Periodic minorants for the fluxonium potential 0.125φ² + 10 cos φ

A Josephson junction shunted by an inductor, at half a flux quantum, has H = 4n² + V in units of its charging energy, with V = 0.125φ² + 10 cos φ. Here n = −i d/dφ, and φ runs over the whole line. Bound the two lowest levels, E₀ and E₁.

Bounds, including those on π² and E₁ − E₀, are rounded outwards (lower ones down, upper ones up). Gaps come from the printed numbers.

Replacing the cosine by −10 leaves an oscillator of frequency √2, so E₀ ≥ −9.30 and E₁ ≥ −7.88. To do better, take a whole number M, put z = cos(φ/M), and keep the first J of the positive terms in φ² = M²[2(1 − z) + (1/3)(1 − z)² + (4/45)(1 − z)³ + …], for |φ| ≤ πM. Neumann cuts at ±πM only lower the levels, so in each parity the lesser of the inner level and the least V outside is a lower bound. With M = 4, V > 9.6 outside, as π² > 9.8, and J = 1 gives V ≥ 80z⁴ − 80z² − 4z + 14 inside. The inner problem's lowest even and odd states ψ have the sign of a factor G, so μₜ = ∫zᵗGψ dφ are moments of a positive measure (Handy and Bessis). Write (H − E)Gh(z) = GR, with primes for d/dz. Then ∫GRψ dφ = 0 is their recursion.
For E₀, with G = 1 and μ₀ = 1:
  R = (0.25z² − 0.25)h″ + 0.25zh′ + (80z⁴ − 80z² − 4z + 14 − E)h
  80μₜ₊₄ − 80μₜ₊₂ − 4μₜ₊₁ + [0.25(t² + 56) − E]μₜ − 0.25t(t − 1)μₜ₋₂ = 0
  μ₄ = (−14 + E + 4μ₁ + 80μ₂)/80
  μ₅ = (−57μ₁ + 4Eμ₁ + 16μ₂ + 320μ₃)/320
  μ₆ = (−27 + 2E + 8μ₁ + 130μ₂ + 2Eμ₂ + 8μ₃)/160
At E = −5.7,
  h = z⁶ − 3z⁵ + 3.5z⁴ − 2.15z³ + 0.82z² − 0.194z + 0.025
  h′ = 6z⁵ − 15z⁴ + 14z³ − 6.45z² + 1.64z − 0.194
  h″ = 30z⁴ − 60z³ + 42z² − 12.9z + 1.64
  R = 80z¹⁰ − 240z⁹ + 200z⁸ + 64z⁷ − 173.7z⁶ + 64.63z⁵ + 20.45z⁴ − 19.9525z³ + 5.25z² − 0.7453z + 0.0825
R is positive for −1 < z < 1, with minimum 0.0015 at z ≈ 0.709. As h > 0 too, the local energy E + R/h exceeds E, and E₀ > −5.7 (Barta).
For E₁, with G = sin(φ/8) and μ₀ = 1:
  R = (0.25z² − 0.25)h″ + (0.5z + 0.25)h′ + (80z⁴ − 80z² − 4z + 14.0625 − E)h
  80μₜ₊₄ − 80μₜ₊₂ − 4μₜ₊₁ + [0.0625(4t² + 4t + 225) − E]μₜ + 0.25tμₜ₋₁ − 0.25t(t − 1)μₜ₋₂ = 0
  μ₄ = (−225 + 16E + 64μ₁ + 1280μ₂)/1280
  μ₅ = (−4 − 233μ₁ + 16Eμ₁ + 64μ₂ + 1280μ₃)/1280
  μ₆ = (−217 + 16E + 56μ₁ + 1031μ₂ + 16Eμ₂ + 64μ₃)/1280
At E = −6,
  h = z⁶ − 100z⁵ + 100z⁴ + 12z² − 12.7z + 3.67
  h′ = 6z⁵ − 500z⁴ + 400z³ + 24z − 12.7
  h″ = 30z⁴ − 2000z³ + 1200z² + 24
  R = 80z¹⁰ − 8000z⁹ + 7920z⁸ + 7996z⁷ − 6609.4375z⁶ − 4170.75z⁵ + 1707.35z⁴ + 1568z³ − 284.05z² − 269.82375z + 64.454375
R is positive for −1 < z < 1, with minimum 0.070 at z ≈ 0.705. Also h > 0, so E₁ > −6.

The table has the best bounds found for other M and J too, each with an exactly checked h. Diagonalization guides the choice of M, E and the highest moment, and the times leave out the lower orders run first. The gap is from E₀'s lower bound to its best upper bound, which is given below, relative to E₁ − E₀ ≈ 0.00809.

M | J | highest moment in either parity | E₀ ≥ | E₁ ≥ | gap | seconds
4 | 1 | 24 | −4.614 | −4.607 | 9.0 | 0.6
4 | 2 | 32 | −4.5488 | −4.5408 | 0.96 | 1
5 | 1 | 32 | −4.588 | −4.581 | 5.8 | 1
5 | 3 | 40 | −4.54138 | −4.53329 | 0.038 | 2
6 | 4 | 48 | −4.5410815 | −4.5329882 | 0.0011 | 5
7 | 7 | 48 | −4.5410740 | −4.53298011 | 1.4×10⁻⁴ | 6

For M = 5 and J = 3 the potential is (11520z⁵ − 14420z³ + 135z² + 2940z + 545)/72. Moments up to z⁸, z¹², z¹⁶, z²⁰, z²⁴, z³² and z⁴⁰ give E₀ ≥ −6.7, −5.17, −4.74, −4.586, −4.5444, −4.54140 and −4.54138.

From above, a Gaussian of variance v, and φ times it, have the energies
  1/v + 0.125v + 10 exp(−0.5v)
  3/v + 0.375v + 10(1 − v) exp(−0.5v)

oscillator states of each parity | v | E₀ ≤ | E₁ ≤
1 | 6 | 1.42 | 0.27
4 | 0.8 | −4.5325 | −4.5305
12 | 0.8 | −4.5410728 | −4.53297958
45 | 1 | −4.5410729 | −4.53297963

So the best bounds put the transition energy E₁ − E₀ in [0.00809279, 0.00809437].